A characteristic polynomial for the Ising model in a tilted field on a triangle

The bonds ⟨ij⟩ are 1–2, 1–3, 2–3. With Pauli matrices, H = Σ J ZᵢZⱼ − Σ h Xᵢ − Σ b Zᵢ. Enclose the lowest eigenvalue E₀ for
  (a) J = −3; h = 2; b = 1
  (b) J = 1; h = 1; b = 1
  (c) J = −2; h = 3; b = 2
  (d) J = −3; h = 2; b = 2

Bounds are rounded outwards (lower ones down, upper ones up). Percentages come from the rounded numbers as printed.

(a) No off-diagonal element is positive, so by Perron–Frobenius some ground state is nonnegative and has every symmetry. Up to the site permutations (1 2 3) and (1 2), the amplitudes (with their weights) are ψ₁ on ↑↑↑ (1), ψ₂ on ↓↑↑ (3), ψ₃ on ↓↓↑ (3), ψ₄ on ↓↓↓ (1). The weight w counts the configurations that share an amplitude. H is symmetric for the squared norm Σ wψ², and ⟨H⟩ = Σ wψ(Hψ)/Σ wψ². On the amplitudes, H acts as
  (Hψ)₁ = −12ψ₁ − 6ψ₂
  (Hψ)₂ = −2ψ₁ + 2ψ₂ − 4ψ₃
  (Hψ)₃ = −4ψ₂ + 4ψ₃ − 2ψ₄
  (Hψ)₄ = −6ψ₃ − 6ψ₄
The sums of the principal minors, size by size, are −12 + 2 + 4 − 6 = −12; −36 − 48 + 72 − 8 − 12 − 36 = −68; 48 + 216 + 432 + 24 = 720; 144. So q(x) = det(x − H) = x⁴ + 12x³ − 68x² − 720x + 144.

Expand about a whole number just below the spectrum: q(−13 + u) = u⁴ − 40u³ + 478u² − 1656u + 209. The roots u are real because H is Hermitian, and positive because the signs alternate. With cₖ the coefficient of uᵏ, Σ 1/u = −c₁/c₀ and Σ 1/u² = (c₁² − 2c₀c₂)/c₀², and each sum exceeds the term of the lowest root. Σ 1/u = 1656/209 gives E₀ ≥ −12.8738 (Newton's step), and Σ 1/u² = (1656² − 2·209·478)/209² gives E₀ ≥ −13 + 209/√2542532 ≥ −12.8690. The quotient of the sums is a weighted mean of the roots, so E₀ ≤ −13 + 1656·209/2542532 ≤ −12.8638. The trial state ψ = (7, 1, 0, 0) has Hψ = (−90, −12, −4, 0) and ⟨H⟩ = (−630 − 36)/(49 + 3) = −333/26 ≤ −12.8076.

Hence −12.8690 ≤ E₀ ≤ −12.8638, a gap of 0.60% of the upper bound's depth below the best unsymmetrized configuration (at −12). Numerically (uncertified) E₀ ≈ −12.86888, so the upper bound has 98% of the slack.

(b) Now
  (Hψ)₁ = −3ψ₂
  (Hψ)₂ = −ψ₁ − 2ψ₂ − 2ψ₃
  (Hψ)₃ = −2ψ₂ − ψ₄
  (Hψ)₄ = −3ψ₃ + 6ψ₄
The minors add to −2 + 6 = 4; −3 − 4 − 12 − 3 = −22; −18 − 18 = −36; 9. So q(x) = x⁴ − 4x³ − 22x² + 36x + 9.

Now q(−4 + u) = u⁴ − 20u³ + 122u² − 236u + 25. Σ 1/u = 236/25 gives E₀ ≥ −3.8941, and Σ 1/u² = (236² − 2·25·122)/25² gives E₀ ≥ −4 + 25/√49596 ≥ −3.8878. Their quotient gives E₀ ≤ −4 + 236·25/49596 ≤ −3.8810. The trial state ψ = (8, 11, 6, 2) has Hψ = (−33, −42, −24, −6) and ⟨H⟩ = (−264 − 1386 − 432 − 12)/(64 + 363 + 108 + 4) = −2094/539 ≤ −3.8849.

Hence −3.8878 ≤ E₀ ≤ −3.8849, a gap of 0.15% of the trial energy's depth below the best unsymmetrized configuration (at −2). Numerically E₀ ≈ −3.88766, so the upper bound has 95% of the slack.

(c) Now
  (Hψ)₁ = −12ψ₁ − 9ψ₂
  (Hψ)₂ = −3ψ₁ − 6ψ₃
  (Hψ)₃ = −6ψ₂ + 4ψ₃ − 3ψ₄
  (Hψ)₄ = −9ψ₃
The minors add to −12 + 4 = −8; −27 − 48 − 36 − 27 = −138; 324 + 324 = 648; 729. So q(x) = x⁴ + 8x³ − 138x² − 648x + 729.

Now q(−15 + u) = u⁴ − 52u³ + 852u² − 4608u + 3024. Σ 1/u = 32/21 gives E₀ ≥ −14.3438, and Σ 1/u² = (4608² − 2·3024·852)/3024² gives E₀ ≥ −15 + 3024/√16080768 ≥ −14.2460. Their quotient gives E₀ ≤ −15 + 4608·3024/16080768 ≤ −14.1334. The trial state ψ = (12, 3, 1, 1) has Hψ = (−171, −42, −17, −9) and ⟨H⟩ = (−2052 − 378 − 51 − 9)/(144 + 27 + 3 + 1) = −498/35 ≤ −14.2285.

Hence −14.2460 ≤ E₀ ≤ −14.2285, a gap of 0.79% of the trial energy's depth below the best unsymmetrized configuration (at −12). Numerically E₀ ≈ −14.2425, so the upper bound has 80% of the slack.

(d) Now
  (Hψ)₁ = −15ψ₁ − 6ψ₂
  (Hψ)₂ = −2ψ₁ + ψ₂ − 4ψ₃
  (Hψ)₃ = −4ψ₂ + 5ψ₃ − 2ψ₄
  (Hψ)₄ = −6ψ₃ − 3ψ₄
The minors add to −15 + 1 + 5 − 3 = −12; −27 − 75 + 45 − 11 − 3 − 27 = −98; 105 + 81 + 405 + 21 = 612; 9. So q(x) = x⁴ + 12x³ − 98x² − 612x + 9.

Now q(−16 + u) = u⁴ − 52u³ + 862u² − 4644u + 1097. Σ 1/u = 4644/1097 gives E₀ ≥ −15.7638, and Σ 1/u² = (4644² − 2·1097·862)/1097² gives E₀ ≥ −16 + 1097/√19675508 ≥ −15.7527. Their quotient gives E₀ ≤ −16 + 4644·1097/19675508 ≤ −15.7410. The trial state ψ = (8, 1, 0, 0) has Hψ = (−126, −15, −4, 0) and ⟨H⟩ = (−1008 − 45)/(64 + 3) = −1053/67 ≤ −15.7164.

Hence −15.7527 ≤ E₀ ≤ −15.7410, a gap of 1.6% of the upper bound's depth below the best unsymmetrized configuration (at −15). Numerically E₀ ≈ −15.7526, so the upper bound has over 99% of the slack.